Stretching zero-point energy of iodoalumane

Consider the 3 bonds of iodoalumane (SMILES [AlH2][I]), leaving out all other motion: 1 is Al–I (2.487 Å, a = 1.24 Å⁻¹); 2 and 3 are Al–H (1.570 Å, a = 1.36 Å⁻¹). With Δrᵢ a bond's extension and aᵢ its Morse parameter, let xᵢ = aᵢΔrᵢ ∈ ℝ, pᵢ = −i∂/∂xᵢ and yᵢ = 1 − exp(−xᵢ). Wilson's kinetic matrix and B3LYP/def2-TZVPP force constants, rounded and without couplings under 0.4%, give symmetric matrices g and f. In cm⁻¹, H = p·gp + y·fy, with

p·gp = 1.16p₁² + 32.1(p₂² + p₃²) − 0.99(p₁p₂ + p₁p₃) − 1.3p₂p₃,
y·fy = 26800y₁² + 30200(y₂² + y₃²) + 1000(y₁y₂ + y₁y₃) + 630y₂y₃.

Bound its lowest eigenvalue E. All claims are about this model, not about experiment.

Bounds, including any figure marked "at least", are rounded outwards (lower ones down, upper ones up); within lower bounds, ε and d·η/2 are rounded up, and the bonds' energies down, while the full N is shrunk slightly. The percentages below come from the printed numbers.

Uncoupled, each bond would be a Morse oscillator with energy √(gᵢᵢfᵢᵢ) − gᵢᵢ/4, in all 176.028 + 2·976.566 = 2129.160. Since |2gᵢⱼpᵢpⱼ| ≤ ε(gᵢᵢpᵢ² + gⱼⱼpⱼ²) for ε = |gᵢⱼ|/√(gᵢᵢgⱼⱼ), and likewise for f, paying for the cross terms leaves the shares (0.836, 0.897, 0.897) of the gᵢᵢ and (0.964, 0.971, 0.971) of the fᵢᵢ. So E ≥ 158.04 + 2·911.68 = 1981.4, and with one quantum in bond 1 the next level is at least 2296.03.

Completing a square with any vector field F(x) gives p·gp ≥ div F − F·g⁻¹F. Take F = N(y − η) for a matrix N with diagonal d, so that div F = Σdᵢ(1 − yᵢ), and put η = f⁻¹d/2. What remains is a quadratic form, and

E ≥ tr N − d·η/2 whenever f − Nᵀg⁻¹N ⪰ 0.

For N = diag(149.3, 963.4, 963.4) that matrix has the pivots 7320, 775, 9.55, and E ≥ 2076.1 − 15.34. The choice N = √(gf) makes the matrix vanish. Its trace is half the sum of the harmonic frequencies 350.3, 1958.7, 1978.6, which before their rounding is at least 2143.7872. It has d = (175.06, 984.36, 984.36) and η = (0.00267, 0.0161, 0.0161), whose unrounded values give d·η/2 ≤ 16.0673. A rounded version that passes the test exactly is N = [175.06, −12.58, −12.58; 2.13, 984.35, −4.95; 2.13, −4.95, 984.35], which gives 2127.693.

From above, take the product of exp(−bᵢ(1 − mᵢ)xᵢ + bᵢyᵢ), with b = (152, 30.67, 30.67) and means ⟨y⟩ = m = (0.00269, 0.0161, 0.0161). Its energy is 1056.58 (kinetic) + 1056.74 (variances) + 16.10 (m·fm). Ritz's method multiplies it by polynomials in y. Each distance below is to the best opposite bound, 2127.723562 or 2127.723594, relative to the anharmonic correction 16.0673.

method | bound | distance | time
N diagonal | ≥ 2060.76 | 417% | 20 ms
N full (9 entries) | ≥ 2127.7199 | 0.023% | 5 ms
degree 0 (1 function) | ≤ 2129.5 | 11% | 20 ms
degree 2 (10 functions) | ≤ 2127.748 | 0.15% | 20 ms
degree 4 (35 functions) | ≤ 2127.72372 | 0.00098% | 20 ms
degree 6 (84 functions) | ≤ 2127.723594 | 0.00020% | 20 ms

Temple's inequality, with the variance 0.005279 at degree 6 and the next level's bound 2296.03, gives E ≥ 2127.723562. That beats the full N. So 2127.723562 ≤ E ≤ 2127.723594 for iodoalumane, and the uncoupled value is too high by at least 1.4.

Forcing some entries of N to zero, and maximizing its trace again, shows what the 2 kinds of pair with the largest |NᵢⱼNⱼᵢ| are worth; the loss is the fall in the lower bound. Couplings are relative to the geometric mean of the diagonal, and the correlation of the y's is the Ritz state's.

pairs | bonds | in g | in f | correlation | loss
(1,2) (1,3) | Al–I, Al–H | −0.081 | 0.018 | −0.036 | 39
(2,3) | Al–H, Al–H | −0.020 | 0.010 | −0.015 | 9.6

For other masses, recalculate the full N, and the Ritz value at degree 6 with b and m adapted to the new g. A deuteron on bond 2 makes g₂₂ = 16.64 and 1855.2625 ≤ E ≤ 1855.2672.

Gaps and ratios use the printed bounds unless stated. Intermediate decimals and uncertified values are each rounded from full precision. The final lower bound is from Temple's inequality. The rounded N that is printed proves less.